Spectral gap of a quantum graph with 14 vertices and 17 wires

The wires are AD, DF, DJ, EL, GI, HJ of length 1; EH, GJ of length 2; BC, DI, FG, FM, IN of length 3; AB, AH, BK, DE of length 4. The Hamiltonian is −d²/dx², with ψ continuous and outgoing slopes that add up to zero at each vertex, so λ₁ = 0. Bound the gap λ₂. Then enclose the next levels.

Bounds are rounded outwards (lower ones down, upper ones up). Percentages and ratios come from the printed bounds.

Cutting AB, BC, BK, EL, FM or IN disconnects the graph, so rearrangement compares it only with an interval of the same length 41 (Nicaise): λ₂ ≥ π²/1681 ≥ 0.00587.

From above, take ψ linear on each wire, with A = −1, B = 9, C = 11, D = −3, E = −3, F = −3, G = −4, H = −3, I = −4, J = −3, K = 12, L = −3, M = −4, N = −4.

wire | ℓ | ∫ψ′² | ∫ψ | ∫ψ²
AB | 4 | 25 | 16 | 292/3
AD | 1 | 4 | −2 | 13/3
AH | 4 | 1 | −8 | 52/3
BC | 3 | 4/3 | 30 | 301
BK | 4 | 9/4 | 42 | 444
DE | 4 | 0 | −12 | 36
DF | 1 | 0 | −3 | 9
DI | 3 | 1/3 | −21/2 | 37
DJ | 1 | 0 | −3 | 9
EH | 2 | 0 | −6 | 18
EL | 1 | 0 | −3 | 9
FG | 3 | 1/3 | −21/2 | 37
FM | 3 | 1/3 | −21/2 | 37
GI | 1 | 0 | −4 | 16
GJ | 2 | 1/2 | −7 | 74/3
HJ | 1 | 0 | −3 | 9
IN | 3 | 0 | −12 | 48
all | 41 | 421/12 | −13/2 | 3461/3

With its mean removed, λ₂ ≤ (421/12)/(3461/3 − (−13/2)²/41) = 17261/567097 ≤ 0.03044.

On all such functions, ∫ψ′² − 0.027∫ψ² has the diagonal (1.419, 0.7343, 0.3063, 3.493, 1.687, 1.604, 1.779, 1.687, 1.604, 2.464, 0.214, 0.991, 0.3063, 0.3063) and the off-diagonals −1.0045 for ℓ = 1, −0.509 for ℓ = 2, −0.3468 for ℓ = 3 and −0.268 for ℓ = 4. Of its pivots 1.42, 0.684, 0.130, 2.66, 1.66, 1.22, 1.68, 1.43, 0.893, 0.339, −0.159, 0.244, 0.166, 0.098, one is negative, so these functions' gap exceeds 0.027. The rest of a general ψ vanishes at the vertices, adds its energy without a cross term, and costs at least π²/16. By Cauchy–Schwarz, 1/λ₂ ≤ 1/0.027 + 16/π², so λ₂ ≥ 0.02586. Dividing the wires into equal elements, the same two arguments give:

length | nodes | lower | upper | width/upper | time
1 | 38 | 0.028460 | 0.028544 | 0.29% | 2 ms
1/2 | 79 | 0.028471 | 0.028493 | 0.077% | 4 ms
1/4 | 161 | 0.0284746 | 0.0284798 | 0.018% | 10 ms
1/8 | 325 | 0.0284753 | 0.0284767 | 0.0049% | 70 ms

On a wire of length ℓ, a solution of energy k² is fixed by its end values, which allows an exact count. The number of levels below k² is Σ⌊kℓ/π⌋ plus the number of negative Gaussian pivots of the vertex matrix with diagonal Σ cot kℓ and off-diagonals −1/sin kℓ.

Here every kℓ is below π, so only the pivots count.

k | pivots, A to N | count
0.16874 | 8.37, 4.00, 0.739, 15.6, 9.81, 7.17, 9.93, 8.40, 5.24, 1.74, −1.33, 1.20, 0.752, 0.00091 | 1
0.16875 | 8.37, 4.00, 0.739, 15.6, 9.80, 7.17, 9.93, 8.40, 5.24, 1.74, −1.33, 1.20, 0.752, −0.00039 | 2

The count alone gives 0.0284731 ≤ λ₂ ≤ 0.0284766, and its lower bound is 4.9 times the first one. The elements' best lower bound is sharper, so in all 0.0284753 ≤ λ₂ ≤ 0.0284766.

The same count encloses the next levels, here beside Friedlander's lower bound (nπ/82)² and the levels ((n − 1)π/41)² of an interval, which are no bound in general.

n | Friedlander | interval | lower | upper
3 | 0.0132 | 0.0235 | 0.1206 | 0.1207
4 | 0.0234 | 0.0528 | 0.1580 | 0.1581
5 | 0.0366 | 0.0939 | 0.1963 | 0.1964
6 | 0.0528 | 0.147 | 0.2638 | 0.2639
7 | 0.0719 | 0.211 | 0.3705 | 0.3706
8 | 0.0939 | 0.288 | 0.4261 | 0.4263
9 | 0.118 | 0.376 | 0.5850 | 0.5851
10 | 0.146 | 0.476 | 0.7268 | 0.7270
11 | 0.177 | 0.587 | 0.8531 | 0.8532
12 | 0.211 | 0.710 | 0.9327 | 0.9328